The Ising ferromagnet in a field on the trilayer square lattice, from its Lee–Yang zeros

The infinite trilayer square lattice has sites A, B and C in each cell (r₁,r₂). The bonds are A–A(1,0), A–A(0,1), A–B, B–B(1,0), B–B(0,1), B–C, C–C(1,0), C–C(0,1) and their translates, where a bare letter means cell 0. Relative to all spins up, each bond of unlike spins has weight u = e^(−2βJ) = 3/5, and each down spin z = e^(−2βh) = 1/2. Bound p = lim (ln Z)/N per site.

Bounds, including that on the zeros' angle, are rounded outwards (lower ones down, upper ones up). Gaps come from the printed numbers.

By Lee and Yang all zeros lie at z = e^(iθ), so p is the mean of g(x) = ½ ln(1/4 + (1/2)x) over x = 2 − 2cos θ in [0, 4], and g's derivatives alternate in sign. The cluster expansion p = Σ bₖzᵏ gives cₖ = ⟨cos kθ⟩ = −k bₖ, and then ⟨x⟩ = 2 − 2c₁, ⟨x²⟩ = 6 − 8c₁ + 2c₂, and so on.

A cell has two sites of coordination 5 and one site of coordination 6, eight bonds, no triangles and seven four-rings. Expanding the density of down spins on Weitz's tree of self-avoiding walks gives, per cell of three sites:
3b₁ = 2u⁵ + u⁶, so c₁ ≈ −0.06739
3b₂ = 4u⁸ + 2u⁹ − 3u¹⁰ − 2u¹¹ − (5/2)u¹², so c₂ ≈ −0.03767
3b₃ = 12u¹¹ + 9u¹² − 24u¹³ − 14u¹⁴ + (8/3)u¹⁵ − 5u¹⁶ + 10u¹⁷ + (31/3)u¹⁸, so c₃ ≈ −0.02340
3b₄ = 2u¹² + 40u¹⁴ + 44u¹⁵ − 137u¹⁶ − 122u¹⁷ + 115u¹⁸ + 54u¹⁹ − (43/2)u²⁰ + 86u²¹ + 53u²² − 62u²³ − (209/4)u²⁴, so c₄ ≈ −0.01749
3b₅ = 16u¹⁵ + 8u¹⁶ + 118u¹⁷ + 212u¹⁸ − 676u¹⁹ − 926u²⁰ + 1006u²¹ + 1118u²² − 600u²³ − 175u²⁴ + (2992/5)u²⁵ − 125u²⁶ − 880u²⁷ − 407u²⁸ + 418u²⁹ + (1476/5)u³⁰, so c₅ ≈ −0.01335
3b₆ = 4u¹⁶ + 90u¹⁸ + 100u¹⁹ + 268u²⁰ + 822u²¹ − 2992u²² − 5954u²³ + (38129/6)u²⁴ + 11826u²⁵ − 5512u²⁶ − (26218/3)u²⁷ + 4187u²⁸ + 3102u²⁹ − 5146u³⁰ − 6098u³¹ + (3137/2)u³² + (23680/3)u³³ + 2967u³⁴ − 2952u³⁵ − (10739/6)u³⁶, so c₆ ≈ −0.01093
The next cₖ are about −0.00917, −0.00798.

For k = 0, 1, …, the moments mₖ = ⟨xᵏ⟩ begin 1, 33356/15625, then about 6.46380, 21.6165, 75.7778, 273.047. The means of (4 − x)xᵏ begin 29144/15625, then about 2.07534, 4.23867, 10.6883, 30.0646. These means, and the rules and series below, use the unrounded cₖ.

A Gauss, Radau or Lobatto rule replaces the spectrum by a few weighted nodes with the same moments up to order K, fixing none, one or both ends of x's range as nodes. The others are the roots of a polynomial that is orthogonal under the weight which vanishes at those ends. The rule integrates a Hermite interpolant of g, whose remainder has one sign, so rules with a node at 0 give lower bounds and the others upper bounds.
K = 1: Lobatto gives 0.4663 g(0) + 0.5337 g(4) ≈ −0.323 + 0.216, so p ≥ −0.107.
   Gauss gives g(2.135), so p ≤ 0.138.
K = 2: Radau gives 0.2949 g(0) + 0.7051 g(3.028) ≈ −0.2044 + 0.2001, so p ≥ −0.005.
   Radau gives 0.645996 g(1.11265) + 0.354004 g(4) ≈ −0.06953 + 0.14354, so p ≤ 0.075.
K = 3: Lobatto gives 0.21227 g(0) + 0.51907 g(2.042) + 0.26866 g(4) ≈ −0.147 + 0.062 + 0.109, so p ≥ 0.024.
   Gauss, from the roots of x² − 4.1006x + 2.2900, gives 0.4695 g(0.6669) + 0.5305 g(3.434) ≈ −0.126 + 0.179, so p ≤ 0.053.
K = 4: Radau, from the roots of x² − 5.049x + 5.162, gives 0.1641 g(0) + 0.4068 g(1.424) + 0.4291 g(3.625) ≈ −0.114 − 0.008 + 0.155, so p ≥ 0.033.
   Radau, from the roots of x² − 3.0951x + 1.1713, gives 0.3651 g(0.4414) + 0.42038 g(2.6537) + 0.2145 g(4) ≈ −0.1376 + 0.0957 + 0.0870, so p ≤ 0.046.

Gaps are relative to the last row's midpoint, p ≈ 0.0398.
K | p ≥ | p ≤ | gap/p
5 | 0.0372 | 0.0421 | 12%
6 | 0.0387 | 0.0408 | 5.3%
7 | 0.03932 | 0.04021 | 2.2%
8 | 0.03957 | 0.03998 | 1.0%
These rules and 8 exact moments took 2 s. Up to K = 2 the lower rules don't beat the trivial p ≥ 0. The cluster expansion begins with about 0.033696 + 0.0047085 + 0.00097481 + 0.00027330 ≈ 0.03965. Over a range of z, until the bounds grow wide, K = 8 gives:
z | p ≥ | p ≤
1/10 | 0.006935 | 0.006936
1/4 | 0.018166 | 0.018168
1/2 | 0.03957 | 0.03998
3/4 | 0.059 | 0.074

The magnetization is M = ⟨(3/4)/(1/4 + (1/2)x)⟩. That function's derivatives have the opposite signs, so the K = 8 rules swap sides and give 0.9009 ≤ M ≤ 0.9080. The lowest node of the upper rule for p, x = 0.14343, proves that zeros come within 0.382 radians of z = 1.